The anatomy of a DQG certificate for thioketene (H₂CCS), (10e, 10o)

The model geometry is planar C2v, with these bond lengths in Å: C1–C2 1.31; C2–S 1.56; C1–H1, C1–H2 1.09. Angles: C1–C2–S 180°, H1–C1–C2 121°. H is the Coulomb Hamiltonian of 10 electrons in the 10 natural orbitals of a ¹A₁ CASSCF/cc-pVDZ solution, with 10 inner orbitals (7 a₁, 2 b₁, 1 b₂) kept full. This finite model is defined by its integrals in double precision, and its lower bounds say nothing about the continuum.

Orbitals (C2v labels; main atomic weights):
1 (a₁): σ(C–C, C–H); C1 2s 45%, C2 2p 22%, H 1s 17%
2 (a₁): σ(C–C, C–H); C1 2p 49%, H 1s 27%
3 (b₂): σ(C–H); C1 2p 55%, H 1s 40%
4 (b₁): π(C1–C2); C1 2p 55%, C2 2p 42%
5 (b₂): in-plane π(C2–S); S 3p 62%, C2 2p 35%
6 (b₂): in-plane π*(C2–S); C2 2p 57%, S 3p 37%
7 (b₁): π*(C1–C2); C2 2p 48%, C1 2p 43%
8 (a₁): σ*(C–C, C–H); C1 2s 45%, H 1s 44%
9 (b₂): σ*(C–H); H 1s 52%, C1 2p 41%
10 (a₁): σ*(C1–C2); C1 2p 42%, C2 2s 29%

The determinant Φ with occupations |2222200000⟩ lies at −474.3774 hartree. E is H's lowest singlet eigenvalue, in millihartree (mEh) from there, and −E will be called the correlation energy. Which spin and symmetry blocks of the D, Q and G conditions carry the lower bound, and which squares hold its slack?

Energy bounds are rounded outwards (lower ones down, upper ones up). The gaps and percentages that follow come from the printed numbers, except the channels' shares in Φ and Ψ, which are rounded to add up to 100%.

⟨H⟩ is linear in the one- and two-electron density matrices (the moments), so its minimum under conditions that every state obeys is a lower bound, here certified in interval arithmetic. The minimizing moments are called the optimum. With annihilators a, occupations n = a†a and their total N, ⟨B†B⟩ ≥ 0 for any linear combination B of monomials aa (D), a†a† (Q) or a†a (G). For aaa (T1) or a†aa (T2), the three-electron terms cancel in ⟨B†B + BB†⟩ ≥ 0. T2′ is ⟨B†B + CC†⟩ ≥ 0, where C is of type a†aa and B adds single annihilators to it. The moments are spin-invariant, and obey the sum rules ⟨X(N − 10)⟩ = ⟨XS_z⟩ = 0 for X = 1 or a†a. So the 10 electrons form 15 singlet and 30 triplet pairs, as do the 10 holes. The singlet operators are P(p,q) = (a_p↑a_q↓ + a_q↑a_p↓)/√2, P(p,p) = a_p↑a_p↓ and C(p,q) = (a†_p↑a_q↑ + a†_p↓a_q↓)/√2, and the triplets are represented by R(p,q) = a_p↑a_q↑ and M(p,q) = a†_p↑a_q↓. Each condition thus splits into a singlet and a triplet channel, which are matrices with a row for each operator.

Full CI (5,068 ¹A₁ functions) gives a state Ψ with the leading weights |2222200000⟩ 0.903, |2222020000⟩ 0.033, |2220202000⟩ 0.020, |2121201001⟩ 0.0052, |1221201100⟩ 0.0037, |2202200020⟩ 0.0032 and occupations 1.984, 1.976, 1.975, 1.939, 1.925, 0.080, 0.061, 0.022, 0.019, 0.019. Ψ proves E ≤ −127.488 and is numerically exact, so a lower bound's gap to that is its own slack. DQG gives E ≥ −154.0 in 0.8 s, a gap of 26.512 mEh, or 21% of the correlation energy.

The multipliers found write H − L = Σ w B†B, with L the bound and w ≥ 0 in mEh, up to the sum rules and the spin average. So in Φ the squares add up to −L = 154 mEh. These are the largest, with the leading terms of each normalized B (all such details are uncertified).
block | terms of B that annihilate Φ | its other terms | w | ⟨B†B⟩ in Φ | product
G singlet A₁ | 0.46 C(2,10) + 0.40 C(4,7) − 0.35 C(1,8) + … | −0.23 C(5,5) + 0.15 C(7,4) + 0.14 C(3,3) + 0.08 C(2,2) + 0.08 C(10,2) + … | 1518 | 0.039 | 59.2
G singlet A₁ | 0.55 C(3,9) + 0.42 C(2,8) + 0.34 C(1,2) + … | 0.15 C(3,3) − 0.12 C(1,1) − 0.10 C(4,4) + 0.08 C(9,3) + 0.06 C(8,2) + … | 975 | 0.016 | 15.6
G triplet A₁ | 0.56 M(1,8) − 0.51 M(2,10) + 0.41 M(3,9) + … | 0.10 M(7,4) − 0.07 M(9,3) + 0.06 M(10,2) − 0.05 M(6,5) − 0.04 M(8,1) + … | 625 | 0.023 | 14.4
Q singlet A₁ | 0.61 P†(2,2) + 0.53 P†(1,1) + 0.49 P†(3,3) + … | 0.07 P†(6,6) + 0.07 P†(7,7) + 0.06 P†(9,9) + 0.06 P†(10,10) + 0.05 P†(8,8) + … | 363 | 0.020 | 7.26
That is 63% of the sum.

In Ψ they add up to the gap, and the bound would be exact if every B annihilated Ψ. These are the largest there.
block | terms of B that annihilate Φ | its other terms | w | ⟨B†B⟩ in Ψ | product
G singlet B₁ | 0.52 C(1,7) − 0.47 C(4,8) + 0.38 C(1,4) + … | −0.05 C(8,4) + 0.04 C(7,1) + 0.04 C(7,2) − 0.02 C(10,4) | 501 | 0.0034 | 1.70
G singlet A₁ | 0.46 C(2,10) + 0.40 C(4,7) − 0.35 C(1,8) + … | −0.23 C(5,5) + 0.15 C(7,4) + 0.14 C(3,3) + 0.08 C(2,2) + 0.08 C(10,2) + … | 1518 | 0.0011 | 1.67
G singlet A₁ | 0.55 C(3,9) + 0.42 C(2,8) + 0.34 C(1,2) + … | 0.15 C(3,3) − 0.12 C(1,1) − 0.10 C(4,4) + 0.08 C(9,3) + 0.06 C(8,2) + … | 975 | 0.0012 | 1.17
G singlet B₂ | 0.42 C(6,10) + 0.37 C(3,10) + 0.32 C(3,2) + … | −0.04 C(6,2) + 0.03 C(9,1) − 0.02 C(8,3) + 0.01 C(10,3) + 0.01 C(6,1) + … | 227 | 0.0048 | 1.09
That is 21% of the sum.

Each channel's share of those two sums, over all its squares before rounding, and the bound without it:
channel | rows | in Φ | in Ψ | E ≥ without it | factor on the gap
D singlet | 55 | 5% | 5% | −158.7 | ×1.18
D triplet | 45 | < 1% | 5% | −155.6 | ×1.06
Q singlet | 55 | 12% | 9% | −162.3 | ×1.31
Q triplet | 45 | < 1% | 6% | −154.7 | ×1.03
G singlet | 100 | 63% | 58% | −1182 | ×39.8
G triplet | 100 | 20% | 17% | −169.7 | ×1.59

Without the G singlet, the optimum violates G, for example on orbitals 4 [π(C1–C2)], 5 [in-plane π(C2–S)] and 7 [π*(C1–C2)]. Take B₁ = a†₇↓a₄↓, B₂ = n₅↑ and B₃ = a†₄↑a₇↑.
rounded mean of | Ψ | optimum
B₁†B₁ = n₄↓(1−n₇↓) = n₄↓ − n₄↓n₇↓ | 0.967 | 0.709
B₂†B₂ = n₅↑ | 0.962 | 0.537
B₃†B₃ = (1−n₄↑)n₇↑ = n₇↑ − n₄↑n₇↑ | 0.028 | 0.217
B₁†B₂ = n₅↑a†₄↓a₇↓ | 0.000 | 0.208
B₁†B₃ = a†₄↓a₇↓a†₄↑a₇↑ = a†₄↑a†₄↓a₇↓a₇↑ | −0.144 | −0.386
B₂†B₃ = n₅↑a†₄↑a₇↑ | 0.000 | 0.224
For B = B₁ − B₂ + 2B₃, the last column gives ⟨B†B⟩ = 0.709 + 0.537 + 4×0.217 − 2×0.208 − 4×0.386 − 4×0.224 = −0.742, against 1.465 in Ψ.

Without the G triplet, the optimum violates G, for example on orbitals 4 [π(C1–C2)], 5 [in-plane π(C2–S)], 6 [in-plane π*(C2–S)] and 7 [π*(C1–C2)]. Take B₁ = a†₆↑a₅↓, B₂ = a†₇↑a₄↓ and B₃ = a†₄↑a₇↓.
rounded mean of | Ψ | optimum
B₁†B₁ = n₅↓(1−n₆↑) = n₅↓ − n₅↓n₆↑ | 0.959 | 0.956
B₂†B₂ = n₄↓(1−n₇↑) = n₄↓ − n₄↓n₇↑ | 0.962 | 0.953
B₃†B₃ = (1−n₄↑)n₇↓ = n₇↓ − n₄↑n₇↓ | 0.023 | 0.029
B₁†B₂ = a†₅↓a₆↑a†₇↑a₄↓ = −a†₅↓a†₇↑a₆↑a₄↓ | −0.007 | −0.005
B₁†B₃ = a†₅↓a₆↑a†₄↑a₇↓ = −a†₄↑a†₅↓a₇↓a₆↑ | −0.019 | −0.083
B₂†B₃ = a†₄↓a₇↑a†₄↑a₇↓ = −a†₄↑a†₄↓a₇↓a₇↑ | 0.144 | 0.172
For B = B₁ − 2B₂ + 9B₃, the last column gives ⟨B†B⟩ = 0.956 + 4×0.953 + 81×0.029 + 4×0.005 − 18×0.083 − 36×0.172 = −0.549, against 1.172 in Ψ.

Without the Q singlet, the optimum violates Q, for example on orbitals 5 [in-plane π(C2–S)] and 6 [in-plane π*(C2–S)]. Take B₁ = a†₆↑a†₆↓ and B₂ = a†₅↑a†₅↓.
rounded mean of | Ψ | optimum
B₁†B₁ = (1−n₆↑)(1−n₆↓) = 1 − n₆↑ − n₆↓ + n₆↑n₆↓ | 0.956 | 0.944
B₂†B₂ = (1−n₅↑)(1−n₅↓) = 1 − n₅↑ − n₅↓ + n₅↑n₅↓ | 0.036 | 0.028
B₁†B₂ = a₆↓a₆↑a†₅↑a†₅↓ = a†₅↑a†₅↓a₆↓a₆↑ | −0.184 | −0.197
In the last column the cross term's size exceeds the Cauchy–Schwarz limit √(0.944×0.028) = 0.163. For B = B₁ + 4B₂, ⟨B†B⟩ = 0.944 + 16×0.028 − 8×0.197 = −0.184, against 0.060 in Ψ.

Without the D singlet, the optimum violates D, for example on orbitals 4 [π(C1–C2)], 7 [π*(C1–C2)] and 9 [σ*(C–H)]. Take B₁ = a₄↓a₄↑, B₂ = a₇↓a₇↑ and B₃ = a₉↓a₉↑.
rounded mean of | Ψ | optimum
B₁†B₁ = n₄↑n₄↓ | 0.961 | 0.953
B₂†B₂ = n₇↑n₇↓ | 0.022 | 0.024
B₃†B₃ = n₉↑n₉↓ | 0.004 | 0.004
B₁†B₂ = a†₄↑a†₄↓a₇↓a₇↑ | −0.144 | −0.151
B₁†B₃ = a†₄↑a†₄↓a₉↓a₉↑ | −0.003 | −0.027
B₂†B₃ = a†₇↑a†₇↓a₉↓a₉↑ | 0.001 | −0.010
For B = B₁ + 4B₂ + 4B₃, the last column gives ⟨B†B⟩ = 0.953 + 16×0.024 + 16×0.004 − 8×0.151 − 8×0.027 − 32×0.010 = −0.343, against 0.233 in Ψ.

Without the D triplet, the optimum violates D, for example on orbitals 2 [σ(C–C, C–H)], 3 [σ(C–H)], 9 [σ*(C–H)] and 10 [σ*(C1–C2)]. Take B₁ = a₉↑a₃↑ and B₂ = a₁₀↑a₂↑.
rounded mean of | Ψ | optimum
B₁†B₁ = n₃↑n₉↑ | 0.0023 | 0.0008
B₂†B₂ = n₂↑n₁₀↑ | 0.0032 | 0.0001
B₁†B₂ = a†₃↑a†₉↑a₁₀↑a₂↑ | 0.0006 | 0.0013
In the last column the cross term's size exceeds the Cauchy–Schwarz limit √(0.0008×0.0001) = 0.0003. For B = B₁ − B₂, ⟨B†B⟩ = 0.0008 + 0.0001 − 2×0.0013 = −0.0017, against 0.0043 in Ψ.

Dropping a single symmetry block of G gives these lower bounds, and factors on the gap.
symmetry | rows | singlet | triplet
A₁ | 36 | −1134 (×38.0) | −168.8 (×1.56)
A₂ | 16 | −155.0 (×1.04) | −154.0 (×1.00)
B₁ | 16 | −162.5 (×1.32) | −154.3 (×1.01)
B₂ | 32 | −168.0 (×1.53) | −155.3 (×1.05)

Adding three-index channels to DQG, one at a time:
added | rows | E ≥ | gap closed | seconds
T1 doublet | 330 | −137.27 | 63% | 1.3
T1 quartet | 120 | −149.0 | 19% | 0.8
T2′ doublet | 1010 | −128.196 | 97% | 8.3
T2′ quartet | 450 | −139.40 | 55% | 1.9
all four | 1910 | −128.189 | 97% | 13